Enclosing the natural occupation numbers of 2-aminoaniline

2-Aminoaniline, C₆H₈N₂, is the planar ring C(NH₂)–C(NH₂)–CH–CH–CH–CH, numbered 1 to 6 in that order, with N7 on C1 and N8 on C2. The ring atoms lie on a circle in the yz plane, with z pointing from its centre to the middle of C1–C2 and numbers increasing from +z towards +y, and outside bonds are radial (120° angles within substituents). Its bonds, and their symmetric copies, are C1–C2 = 1.43, C2–C3 = 1.40, C3–C4 = 1.40, C4–C5 = 1.39, C1–N7 = 1.39, N–H = 1.01 and C–H = 1.09 Å. Ĥ is the Coulomb Hamiltonian of 10 π electrons (48 more are frozen) in 8 orbitals: π₁² π₂² π₃² π₄² π₅² of Hartree–Fock (RHF) in cc-pVDZ, and the 3 virtual π combinations closest to the STO-3G space. Its rounded integrals define a finite-basis problem, not the continuum one. Energies are in mEh, with totals counted from E(RHF) = −340.774 Eh. The Fock levels are π₁ −542 (22% each on C1 and C2), π₂ −457 (39% each on N7 and N8), π₃ −424 (25% each on C4 and C5), π₄ −301 (32% each on C3 and C6), π₅ −252 (17% each on C1 and C2), π₆ 261 (31% each on C3 and C6), π₇ 276 (25% each on C4 and C5) and π₈ 488 (17% each on C1 and C2). Percentages are uncertified weights of orbitals on atoms and, below, of vectors in excitations i → a of the RHF determinant (only the largest are listed).

ψ is the lowest of 600 ¹A₁ states (in C₂v), and n₁ ≥ … ≥ n₈ are the eigenvalues of its spin-summed one-electron density matrix. Given sharp floors L under its energy and β under the next level, bound them from the energies E and occupations of trial states φ: the normalized Møller–Plesset wavefunctions through a given order. Bounds are rounded outwards. Widths are taken from the printed bounds; other table entries, intermediate steps and diagnostics use unrounded values.

As an exception, sums of occupations come from their rounded bounds. The margin (±) from Weyl's inequality is rounded up.

The second ¹A₁ level (48% π₅ → π₆), rounded down, is β = 172. A verified Cholesky factorization of Ĥ − β plus a rank-one term proves that only ψ lies below it (this step needs the whole matrix, and is not timed below). A converged Temple bound gives L ≈ −64.9501. By Eckart, the angle between φ and ψ has sin²θ ≤ (E − L)/(β − L). Half of any orbital's occupation is a probability, sin²α, and no measurement separates two states by more than their angle, so α moves by at most θ. By min–max this holds for each n_k.

Order 2 lies 3.9513 above L, so θ ≤ arcsin √(3.9513/236.950) ≈ 0.1295. Its n₆ = 0.0465 has α = 0.1530, so ψ's lies between 2 sin²(0.1530 − θ) and 2 sin²(0.1530 + θ), in [0.001, 0.156]. Its n₅ = 1.9547 has α = 1.4198, so ψ's lies between 2 sin²(1.4198 − θ) and 2 sin²(1.4198 + θ), in [1.846, 2]. Weyl's inequality with the trace distance gives only n₆ = 0.0465 ± 0.259, which does not even prove it positive. The last column divides by the uncertified true n₆ = 0.0742.
φ | dimension | ms to find φ | E − L | θ ≤ | true θ (uncertified) | n₅ of φ | of ψ | n₆ of φ | of ψ | width/n₆
RHF | 1 | <0.1 | 65.0 | 0.552 | 0.30 | 2 | [1.451, 2] | 0 | [0, 0.549] | 7.4
order 1 | 72 | 0.3 | 13.5 | 0.242 | 0.15 | 1.9744 | [1.759, 2] | 0.0262 | [0, 0.243] | 3.3
order 2 | 461 | 0.6 | 3.95 | 0.130 | 0.081 | 1.9547 | [1.846, 2] | 0.0465 | [0.001, 0.156] | 2.1
order 3 | 600 | 0.8 | 1.20 | 0.0712 | 0.044 | 1.9426 | [1.885, 1.981] | 0.0588 | [0.020, 0.117] | 1.3
order 4 | 600 | 0.9 | 0.353 | 0.0387 | 0.024 | 1.9352 | [1.905, 1.960] | 0.0660 | [0.041, 0.097] | 0.75
order 6 | 600 | 1 | 0.0266 | 0.0107 | 0.0063 | 1.9286 | [1.920, 1.937] | 0.0722 | [0.064, 0.081] | 0.23
order 8 | 600 | 2 | 0.00150 | 0.00252 | 0.0014 | 1.9268 | [1.9249, 1.9287] | 0.0739 | [0.0719, 0.0758] | 0.053

With order 8's θ ≤ 0.00252:
occupation | φ's natural orbital | in φ | α | in ψ
n₁ | 55% π₁ | 1.9988 | 1.5465 | [1.99856, 1.99906]
n₂ | 92% π₂ | 1.9981 | 1.5399 | [1.99777, 1.99840]
n₃ | 54% π₃ | 1.9681 | 1.4442 | [1.9668, 1.9694]
n₄ | 92% π₄ | 1.9314 | 1.3845 | [1.9295, 1.9332]
n₅ | 84% π₅ | 1.9268 | 1.3783 | [1.9249, 1.9287]
n₆ | 100% π₆ | 0.0739 | 0.1934 | [0.0719, 0.0758]
n₇ | 100% π₇ | 0.0723 | 0.1913 | [0.0704, 0.0742]
n₈ | 100% π₈ | 0.0306 | 0.1240 | [0.0293, 0.0319]

The weak occupations, from n₆ on, add up to [0.171, 0.182], while 10 less the others gives [0.171, 0.183]. Between 0.02 and 1.98, a common rule for choosing active orbitals, lie n₃ to n₈, and provably no others. Lowering L by 0.1 would widen n₆ to [0.059, 0.091], by 1 to [0.032, 0.131] and by 10 to [0, 0.298].